Densest packings on the two-sublattice bcc lattice that avoid given separations

The infinite two-sublattice bcc lattice consists of the integer points (x, y, z) with all three coordinates even (type A) or all odd (type B), with metric R² = x² + y² + z². Each site has an occupation n = 0 or 1. Pairs fall into symmetry classes, and no two particles may form a pair of an excluded class.

class | R² | example | pairs per site
1 | 3 | (0,0,0) to (1,1,1), A–B | 4
2 | 4 | (0,0,0) to (2,0,0), A–A | 3/2
2′ | 4 | (−1,1,1) to (1,1,1), B–B | 3/2
3 | 8 | (0,0,0) to (2,2,0), A–A | 3
3′ | 8 | (−1,−1,1) to (1,1,1), B–B | 3
4 | 11 | (0,0,0) to (3,1,1), A–B | 12
5 | 12 | (0,0,0) to (2,2,2), A–A | 2
5′ | 12 | (−1,−1,−1) to (1,1,1), B–B | 2

Bound the greatest density θ of this hard-core gas, over all configurations, when the excluded classes are {1, 2, 2′, 3, 3′}, {1, 2, 2′, 3, 3′, 4}, {1, 2, 2′, 3, 3′, 4, 5} or {1, 2, 2′, 3, 3′, 4, 5, 5′}.

An inequality that holds in every state of a small cluster can be averaged over all the cluster's symmetry images. That makes it a linear constraint on θ = ⟨n⟩ in any configuration, periodic or not. Below, a, b, c, … are the values on a cluster's sites, in order, and brackets give the classes of their pairs. In terms of the densities on each type of site, θ = (θ_A + θ_B)/2.

Excluding {1, 2, 2′, 3, 3′}.
On the pair a (0,0,0), b (2,0,0) [types AA; excluded], ⟨(1−a)(1−b)⟩ = 1 − 2θ_A ≥ 0. Hence θ ≤ 3/4.
On (−1,1,1), (1,1,1) [types BB; excluded], ⟨(1−a)(1−b)⟩ = 1 − 2θ_B ≥ 0. With the constraints so far, θ ≤ 1/2.
On the 12-site cluster a (−1,−1,−1), b (1,−1,−1), c (−1,1,−1), d (1,1,−1), e (0,0,0), f (2,0,0), g (0,2,0), k (−1,−1,1), l (1,−1,1), m (−1,1,1), o (1,1,1), p (0,0,2) [types BBBBAAABBBBA], add these lines, whose means follow the arrows:
  −(e + f + g + p) → −4θ_A
  3a − (b + c + d + k + l + m + o) → −4θ_B
  bg + bp + cf + cp + dp + fk + fm + gk + gl − 3(af + ag + ap) → 0, in a further class 4, with R² = 11
  bm + cl + dk − 3ao → 0, in a further class 5′, with R² = 12
Over 29 allowed states the least sum is −1, so 1 − 4θ_A − 4θ_B ≥ 0. With the constraints so far, θ ≤ 1/8.
With particles only at (0,0,0), with periods (2,2,2), (2,−2,2), (−2,2,2) (8-site cell, space group Im-3m), θ = 1/8 is attained.

Excluding {1, 2, 2′, 3, 3′, 4}. The bound θ ≤ 1/8 still holds.
With the same packing, θ = 1/8 is attained.

Excluding {1, 2, 2′, 3, 3′, 4, 5}. The bound θ ≤ 1/8 still holds.
With particles only at (1,1,1), with periods (2,2,2), (2,−2,2), (−2,2,2) (8-site cell, space group Im-3m), θ = 1/8 is attained.

Excluding {1, 2, 2′, 3, 3′, 4, 5, 5′}.
On a (0,0,−2), b (−1,−1,−1), c (1,−1,−1), d (−1,1,−1), e (1,1,−1), f (0,−2,0), g (−2,0,0), k (0,0,0), l (2,0,0), m (0,2,0), o (2,2,0), p (−1,−1,1), r (1,−1,1), s (−1,1,1), t (1,1,1), u (3,1,1), v (1,3,1), w (0,0,2), β (2,0,2), γ (0,2,2), ζ (1,1,3) [types ABBBBAAAAAABBBBBBAAAB], add:
  −(k + l + m + o + w + β + γ) → −7θ_A
  −(b + c + d + e + p + r + s + t) → −8θ_B
  bo + bβ + bγ + cγ + dβ + op − (au + av + fu + fζ + gv + gζ) → 0, in a further class 7, with R² = 19
Over 58 allowed states the least sum is −1, so 1 − 7θ_A − 8θ_B ≥ 0. With the constraints so far, θ ≤ 1/14.
On a cluster of 24 sites, optimized weights (not listed), checked on all 94 allowed states, give 7 − 56θ_A − 46θ_B ≥ 0. With the constraints so far, θ ≤ 17/252.
With particles only where 6x + 5y − 3z ≡ 0 mod 15 (30-site cell, space group P4/m), θ = 1/15, which is 1/1260 short.

excluded classes | sites in the largest cluster that the bound uses | upper bound | packing's density | gap relative to that density
{1, 2, 2′, 3, 3′} | 12 | 1/8 | 1/8 | 0
{1, 2, 2′, 3, 3′, 4} | 12 | 1/8 | 1/8 | 0
{1, 2, 2′, 3, 3′, 4, 5} | 12 | 1/8 | 1/8 | 0
{1, 2, 2′, 3, 3′, 4, 5, 5′} | 24 | 17/252 | 1/15 | 1.2%